An electron around a charged core in a spherical shell: local-energy bounds

In effective atomic units, H = −½∇² + 1/r acts in the 3D continuum region 3 < r < 12, with ψ = 0 on both walls. Bound E, the lowest level with ℓ = 0, from both sides. Levels are counted within that sector.

Bounds, including intermediate ones, are rounded outwards (lower ones down, upper ones up). Gaps and shortfalls come from the printed numbers.

Since 1/r ≥ 1/12, and the lowest level without it is at least 0.06092, E ≥ 0.1442.

Put r = 3 + 9x and write the radial function as f(x)/r. On 0 < x < 1,
  Hf = [−(1 + 3x)f″ + 54f]/(162 + 486x).
The boundary conditions are f(0) = 0 and f(1) = 0. If f > 0 inside, E lies between the extremes of the local energy e = Hf/f (Barta). For e to stay finite, f needs f″(0) = 0 and f″(1) = 0.

For f = a₀ + a₁x + a₂x² + a₃x³ + a₄x⁴ that means a₀ = 0, a₂ = 0, a₀ + a₁ + a₂ + a₃ + a₄ = 0 and a₂ + 3a₃ + 6a₄ = 0, so f = x − 2x³ + x⁴ = x(1 − x)(1 + x − x²). Then e = (11 + 15x − 9x²)/(27 + 108x + 54x² − 81x³), which is least near x = 0.97 and greatest at x = 0, so 0.157 ≤ E ≤ 11/27.

Degree 6 allows:
  f = x(1 − x)(1 + x + 4x² − 5x³ + x⁴) = x + 3x³ − 9x⁴ + 6x⁵ − x⁶,
  f′ = 1 + 9x² − 36x³ + 30x⁴ − 6x⁵,
  f″ = 18x − 108x² + 120x³ − 30x⁴,
  (162 + 486x)·Hf = 36x + 54x² + 366x³ − 816x⁴ + 414x⁵ − 54x⁶,
  e = (6 + 15x + 76x² − 60x³ + 9x⁴)/(27 + 108x + 189x² + 189x³ − 378x⁴ + 81x⁵).
Expand both polynomials in x^j(1 − x)^(5 − j):
j | numerator | denominator | ratio
0 | 6 | 27 | 0.2222
1 | 45 | 243 | 0.1852
2 | 196 | 891 | 0.2200
3 | 318 | 1674 | 0.1900
4 | 207 | 1134 | 0.1825
5 | 46 | 216 | 0.2130
The denominators are positive, so f has no other zero and e is a weighted mean of the ratios. Rows 4 and 0, rounded outwards, prove 0.1825 ≤ E ≤ 0.2223. Subdivision sharpens that to 0.1930 ≤ E ≤ 0.2223, with e least near x = 0.67.

Degree 10 does better:
  f = x(1 − x)(9 + 9x + 42x² − 70x³ + 107x⁴ − 183x⁵ + 162x⁶ − 69x⁷ + 12x⁸) = 9x + 33x³ − 112x⁴ + 177x⁵ − 290x⁶ + 345x⁷ − 231x⁸ + 81x⁹ − 12x¹⁰,
  f′ = 9 + 99x² − 448x³ + 885x⁴ − 1740x⁵ + 2415x⁶ − 1848x⁷ + 729x⁸ − 120x⁹,
  f″ = 198x − 1344x² + 3540x³ − 8700x⁴ + 14490x⁵ − 12936x⁶ + 5832x⁷ − 1080x⁸,
  (162 + 486x)·Hf = 288x + 750x² + 2274x³ − 7968x⁴ + 21168x⁵ − 46194x⁶ + 51606x⁷ − 28890x⁸ + 7614x⁹ − 648x¹⁰,
  e = (48 + 173x + 552x² − 776x³ + 2752x⁴ − 4947x⁵ + 3654x⁶ − 1161x⁷ + 108x⁸)/(243 + 972x + 1863x² + 1512x³ − 2781x⁴ + 3726x⁵ − 10449x⁶ + 11259x⁷ − 5265x⁸ + 972x⁹).
Expand both polynomials in x^j(1 − x)^(9 − j):
j | numerator | denominator | ratio
0 | 48 | 243 | 0.19753
1 | 605 | 3159 | 0.19152
2 | 3664 | 18387 | 0.19927
3 | 11964 | 62181 | 0.19241
4 | 25424 | 130464 | 0.19487
5 | 34651 | 176364 | 0.19647
6 | 28906 | 146934 | 0.19673
7 | 14163 | 72225 | 0.19610
8 | 3744 | 18981 | 0.19725
9 | 403 | 2052 | 0.19639
Rows 1 and 2, rounded outwards, prove 0.19151 ≤ E ≤ 0.19928. Subdivision sharpens that to 0.19511 ≤ E ≤ 0.19754, with e least near x = 0.25.

The next level in the sector is Δ ≈ 0.197 higher. Polynomials fitted to flatten e about a numerical solution's energy, checked exactly, give:
degree | lower | upper | gap/Δ | seconds
6 | 0.1920 | 0.2013 | 0.047 | 0.008
8 | 0.1942 | 0.1980 | 0.019 | 0.01
10 | 0.19578 | 0.19622 | 0.0022 | 0.01
12 | 0.195965 | 0.196026 | 3.1e-4 | 0.02
15 | 0.1959936 | 0.1959964 | 1.4e-5 | 0.02
18 | 0.19599490 | 0.19599502 | 6.1e-7 | 0.03

At E ≈ 0.1960 the eigenfunction's series begins x + 3.71x³ − 13.5x⁴ + 28.4x⁵, and f/9 begins x + 3.67x³ − 12.4x⁴ + 19.7x⁵. The printed f of degree 10 has ⟨r⟩ ≈ 8.023, against 8.015 for the eigenfunction (both uncertified). Its bounds are 0.012 Δ apart, while its mean energy is only 6.3e-6 Δ above E (from unrounded values). The comparison bound falls short of the best upper bound by 0.26 Δ (potential's minimum).

The sector's lowest level of H + g/r is concave in g, with slope ⟨1/r⟩. Local-energy bounds put it above 0.208981 at g = 0.1, above 0.182924 at g = −0.1 and below 0.195995 at g = 0. The two chords give 0.12986 ≤ ⟨1/r⟩ ≤ 0.13071.